Stark shift of 2,5-dihydro-1H-silole at 20 kV/cm

Treat 2,5-dihydro-1H-silole (SMILES C1=CC[SiH2]C1) as a rigid rotor with principal axes a, b and c, ignoring nuclear spin. Its calculated dipole (B3LYP/def2-SVPD) is 0.33 D along the a axis. With no angular momentum about the field, a state is a function of the field's direction n = (x, y, z) in the frame (a, b, c). In GHz, with its rounded rotational constants, a coupling of 0.5034 per D·kV/cm and L = −i n×∇ on the unit sphere,

H = 5.89 L_x² + 4.46 L_y² + 2.71 L_z² − 3.32x.

Bound its lowest eigenvalue E, and how well 20 kV/cm orients the dipole. All claims are about this model, not about experiment.

Bounds, including derived ones and any figure marked "at least", are rounded outwards (lower ones down, upper ones up). Gaps and percentages come from the printed bounds.

The field term alone gives E ≥ −3.32. To use the kinetic energy, take Barta's bound E ≥ min Hψ/ψ with ψ = exp(k·n). The linear part of this local energy is (7.17k_x − 3.32)x, when k_y = k_z = 0, and the rest is −5.89(n×k)_x² − 4.46(n×k)_y² − 2.71(n×k)_z². Cancelling the linear part, with k ≈ (0.463, 0, 0), proves E ≥ −0.957. The better choice k = (0.4, 0, 0) has

Hψ/ψ ≈ −0.452x − 0.4336y² − 0.7136z².

Add 0.714(x² + y² + z² − 1), which is zero, and complete the squares:

0.714(x − 0.3165)² + 0.2804y² + 0.0004z² − 0.7855.

Done in exact fractions, this gives E ≥ −0.786.

From above, k = (0.44, 0, 0) has |⟨n⟩| = coth 2|k| − 1/(2|k|) = 0.279226, with |k| = 0.440000, and energy (0.279226/0.440000)(3.585·0.44² − 3.32·0.44). Hence E ≤ −0.4865.

For a convergent ladder, keep the spherical harmonics up to J, and within the rest replace the field term by its minimum, −3.32. That lowers H and leaves only shell J + 1 coupled; higher shells lie above 2.71(J + 2)(J + 3) − 3.32. At J = 0 the coupled levels solve E = −3.32²/[3(3.850 − E)], the rest of shell 1 lies at 5.280 and 7.030, and the bound is the least of all these.

J | lower | Ritz (upper) | gap/|E| | time
0 | −0.80 | 0 | 164% | 5 ms
1 | −0.4900 | −0.4802 | 2.0% | 5 ms
2 | −0.488418 | −0.488389 | 0.0059% | 6 ms
3 | −0.48841511 | −0.48841508 | 6.1×10⁻⁶% | 7 ms

So the exponentials miss E by 61% from below and 0.39% from above, and the ladder passes them at J = 1 and J = 2. Second-order perturbation theory, −(3.32²/7.17)/3 = −0.5124, is too low by at least 0.023. Harmonic libration about the field, with quanta 4.242 and 5.442, gives half their sum less 3.32, or 1.522, too high by at least 2.0.

E is concave in the field, and its slope against the relative field is −3.32⟨cos⟩, for the angle between dipole and field. At 19.8 and 20.2 kV/cm it is at least −0.479119 and −0.49779, against at most −0.488415 midway. So (−0.479119 + 0.488415)/0.01 ≤ 3.32⟨cos⟩ ≤ (−0.488415 + 0.49779)/0.01, and for 2,5-dihydro-1H-silole ⟨cos⟩ lies in [0.2800, 0.2824]. The next eigenvalue of this H, 7.17 above E without a field, lies in [7.446979, 7.446982] by the last row's matrices, which is 7.93539 to 7.93540 above it.

Gaps and ratios use the printed bounds unless stated. Intermediate decimals and uncertified values are each rounded from full precision. The comparisons with E use the table's best bounds, which are tighter than the worked exponentials'.